A Lovász matrix for seven Pauli strings on two qubits

Each site has a spin ½ with Pauli matrices X, Y, Z, and a string is a product of these. Enclose the lowest eigenvalue E₀ of
  (a) H = X₁ − Z₁ − X₁X₂ − 2Z₁X₂ − Y₁X₂ − 2X₁Y₂ − 2Z₁Y₂
  (b) H = −3X₁ − Z₁ + 4X₁X₂ + 3Z₁X₂ − 3Y₁X₂ + 4X₁Y₂ − Z₁Y₂

Bounds are rounded outwards (lower ones down, upper ones up). Percentages come from the rounded numbers as printed.

(a) These terms anticommute:
  X₁ with Z₁, Z₁X₂, Y₁X₂, Z₁Y₂
  Z₁ with X₁X₂, Y₁X₂, X₁Y₂
  X₁X₂ with Z₁X₂, Y₁X₂, X₁Y₂
  Z₁X₂ with Y₁X₂, Z₁Y₂
  X₁Y₂ with Z₁Y₂
On any set of mutually anticommuting strings P, Σ⟨P⟩² ≤ 1, because the operator Σ⟨P⟩P has the mean Σ⟨P⟩² and squares to that same number. These inequalities can be added with weights. The weighted sets
  2 × {X₁, Z₁X₂, Y₁X₂}
  2 × {X₁X₂, Z₁X₂, Y₁X₂}
  5 × {Z₁, X₁X₂, X₁Y₂}
  5 × {X₁, Z₁X₂, Z₁Y₂}
  3 × {X₁Y₂, Z₁Y₂}
add up to 7⟨X₁⟩² + 5⟨Z₁⟩² + 7⟨X₁X₂⟩² + 9⟨Z₁X₂⟩² + 4⟨Y₁X₂⟩² + 8⟨X₁Y₂⟩² + 8⟨Z₁Y₂⟩² ≤ 17. By Cauchy–Schwarz, with each squared coupling divided by its coefficient in that sum,
  ⟨H⟩² ≤ 17·(1/7 + 1/5 + 1/7 + 4/9 + 1/4 + 4/8 + 4/8) = 46699/1260,
so E₀ ≥ −6.0880.

The strings Y₁X₂, X₁, Z₁Y₂, X₁Y₂, X₁X₂ form an odd cycle in which only neighbours anticommute, so such sets need not be optimal. Write H = Σ hₖPₖ, in the order of H's terms. For a real symmetric N ⪰ 0, the operator Σ NₖₗPₖPₗ is a sum of squares, and the entries of anticommuting pairs drop out of it. With Nₖₗ = −4hₖhₗ for commuting pairs, take N =
  [5, 5, 4, −8, −1, 8, −4]
  [5, 8, 6, −8, 2, 7, −8]
  [4, 6, 7, −6, 3, 4, −8]
  [−8, −8, −6, 16, 5, −16, 4]
  [−1, 2, 3, 5, 9, −8, −8]
  [8, 7, 4, −16, −8, 19, 0]
  [−4, −8, −8, 4, −8, 0, 14]
It is positive semidefinite, since
  xᵀNx = (2/7)(−2x₁ − 4x₂ − 4x₃ + 2x₄ − 4x₅ + 7x₇)² + (1/119)(12x₁ + 10x₂ + 17x₃ − 26x₄ − 11x₅ + 28x₆)² + (1/748)(29x₁ + 44x₂ − 60x₄ − 28x₅ + 79x₆)² + (1/286)(−12x₁ + 29x₄ + 26x₅ − 27x₆)² + (1/962)(−18x₁ + 37x₄ − 21x₆)² + (1/14948)(101x₁ + 87x₆)² + (56/101)x₆².
All cross terms cancel in 4H² + Σ NₖₗPₖPₗ = 4·16 + 78. So H² ≤ 71/2 and E₀ ≥ −√142/2 ≥ −5.9582.

For an upper bound, take the state (unnormalized, with Z = 1 on ↑):
  6|↑↑⟩ + (3 + i)|↑↓⟩ + (−2 − i)|↓↑⟩ + (1 + 4i)|↓↓⟩ on sites 1 and 2, with ⟨X₁⟩ = −5/34, ⟨Z₁⟩ = 6/17, ⟨X₁X₂⟩ = −1/34, ⟨X₁Y₂⟩ = 25/34, ⟨Y₁X₂⟩ = 23/34, ⟨Z₁X₂⟩ = 12/17, ⟨Z₁Y₂⟩ = 13/34
This gives ⟨H⟩ = −5/34 − 6/17 + 1/34 − 2·(12/17) − 23/34 − 2·(25/34) − 2·(13/34) = −163/34 ≤ −4.7941.

Hence −5.9582 ≤ E₀ ≤ −4.7941, a gap of 24% of the trial energy's depth below the spectrum's mean (at 0). Numerically (uncertified) E₀ ≈ −4.8178, so the lower bound has 98% of the slack.

(b) The weighted sets
  2 × {X₁, Z₁X₂, Y₁X₂}
  1 × {X₁X₂, Z₁X₂, Y₁X₂}
  3 × {Z₁, X₁X₂, X₁Y₂}
  1 × {X₁, Z₁X₂, Z₁Y₂}
add up to 3⟨X₁⟩² + 3⟨Z₁⟩² + 4⟨X₁X₂⟩² + 4⟨Z₁X₂⟩² + 3⟨Y₁X₂⟩² + 3⟨X₁Y₂⟩² + ⟨Z₁Y₂⟩² ≤ 7. By Cauchy–Schwarz,
  ⟨H⟩² ≤ 7·(9/3 + 1/3 + 16/4 + 9/4 + 9/3 + 16/3 + 1) = 1589/12,
so E₀ ≥ −11.5073.

With Nₖₗ = −5hₖhₗ for commuting pairs, take N =
  [65, −22, 60, −44, 30, 60, 15]
  [−22, 8, −20, 15, −11, −21, −5]
  [60, −20, 59, −36, 19, 47, 20]
  [−44, 15, −36, 42, −40, −60, 3]
  [30, −11, 19, −40, 47, 60, −15]
  [60, −21, 47, −60, 60, 88, −7]
  [15, −5, 20, 3, −15, −7, 19]
It is positive semidefinite, since
  xᵀNx = (1/8)(−22x₁ + 8x₂ − 20x₃ + 15x₄ − 11x₅ − 21x₆ − 5x₇)² + (1/72)(18x₁ + 20x₃ − 11x₄ − x₅ + 9x₆ + 5x₇)² + (1/279)(31x₃ + 41x₄ − 74x₅ − 72x₆ + 55x₇)² + (1/72044)(627x₄ − 895x₅ − 813x₆ + 581x₇)² + (2/120267)(207x₄ − 251x₅ − 463x₆)² + (1/2898)(14x₅ + 25x₆)² + (3/14)x₆².
All cross terms cancel in 5H² + Σ NₖₗPₖPₗ = 5·61 + 328. So H² ≤ 633/5 and E₀ ≥ −11.2517.

For an upper bound, take the state:
  4|↑↑⟩ − 7|↑↓⟩ + (3 − 5i)|↓↑⟩ + (−3 − 2i)|↓↓⟩ on sites 1 and 2, with ⟨X₁⟩ = 33/56, ⟨Z₁⟩ = 9/56, ⟨X₁X₂⟩ = −33/56, ⟨X₁Y₂⟩ = −43/56, ⟨Y₁X₂⟩ = 27/56, ⟨Z₁X₂⟩ = −29/56, ⟨Z₁Y₂⟩ = 3/8
This gives ⟨H⟩ = −3·(33/56) − 9/56 + 4·(−33/56) + 3·(−29/56) − 3·(27/56) + 4·(−43/56) − 3/8 = −601/56 ≤ −10.7321.

Hence −11.2517 ≤ E₀ ≤ −10.7321, a gap of 4.8% of the trial energy's depth below the spectrum's mean (at 0). Numerically E₀ ≈ −10.7682, so the lower bound has 93% of the slack.